7 repelling beads joined by 9 springs

Classical beads a to g move in three dimensions. Each of the springs ab, bc, be, bf, cd, de, df, dg, ef has the energy r²/2, and each of the 21 pairs of beads adds 1/r, r being their distance. Springs can cross. Enclose the lowest energy E₀.

Bounds are rounded outwards (lower ones down, upper ones up), the best c down, and energies in other dimensions up. Gaps come from the printed bounds.

For any w > 0, 1/r ≥ m(w) − wr²/2 with m = (3/2)w^(1/3), and equality at w = 1/r³. Giving each pair a weight w leaves Σ m(w) plus a quadratic form in the positions, with the matrix Ω = L − L(w), where L is the springs' graph Laplacian and L(w) that of the weights. So Ω ⪰ 0 proves E₀ ≥ Σ m(w).

Equal weights. The degrees are 1, 4, 2, 4, 3, 3, 1, and det(λ − L) = λ(λ − 2)(λ − 4)(λ² − 5λ + 3)(λ² − 7λ + 7). Its lowest nonzero root, 0.6972, must cover the eigenvalue 7w of L(w), so w = 0.0996 and E₀ ≥ 14.60.

Paths. There are 9, 9, 2, 1 pairs at graph distances D = 1, 2, 3, 4. Try w = c/D³. By Cauchy–Schwarz a pair's r² is at most D times the sum of r² along a shortest path, so it loads each spring there by c/D², shared equally among such paths. The loads, divided by c, are
ab dg: 1 + 3/4 + 1/9 + 1/16 = 1.9236
bc cd: 1 + (7/3)/4 + (2/3)/9 + (1/3)/16 = 1.6782
be bf de df: 1 + (11/6)/4 + (2/3)/9 + (1/3)/16 = 1.5532
ef: 1
Loads up to 1 keep Ω ⪰ 0, so c ≈ 0.5199. The unrounded c gives m ≈ 1.2061, 0.6031, 0.4020, 0.3015 and E₀ ≥ 17.38. Testing Ω directly allows c = 0.6073, for 18.31.

Free weights. E is convex in the Gram matrix of the beads, so its minimum in 6 dimensions is easy to find, and its unrounded distances give the best w, here rounded down.
pairs | D | r | w | m
ab dg | 1 | 1.287 | 0.469 | 1.16542
bc cd | 1 | 1.253 | 0.508 | 1.19687
be bf de df | 1 | 1.179 | 0.61 | 1.27214
ef | 1 | 0.944 | 1.18 | 1.58508
ac cg | 2 | 2.300 | 0.0821 | 0.65194
ae af eg fg | 2 | 2.329 | 0.0791 | 0.64390
bd | 2 | 1.754 | 0.185 | 0.85470
ce cf | 2 | 1.596 | 0.245 | 0.93860
ad bg | 3 | 3.039 | 0.0356 | 0.49345
ag | 4 | 4.320 | 0.0124 | 0.34719
Ω has the diagonal 0.243, 1.582, 0.33, 1.582, 0.197, 0.197, 0.243, and exact elimination finds only the positive pivots 0.243, 0.421, 0.07, 0.05, 0.009, 0.001. So E₀ ≥ 19.3436. Weights of 14 digits (<0.01 s) give 19.352706, and with the best of 150 descents in 3D,
19.352706 ≤ E₀ ≤ 19.352707.

Relative to the upper bound, the gap is 25% with equal weights, 10% with paths, 5.4% with the best c and under 0.0001% with free weights. The relaxed optimum spans 3 dimensions (numerically), with Σx² = 10.9, 1.61, 0.446 along its principal axes. The best energies found in 1D (25.7520) and in 2D (19.7163) obey the same bound.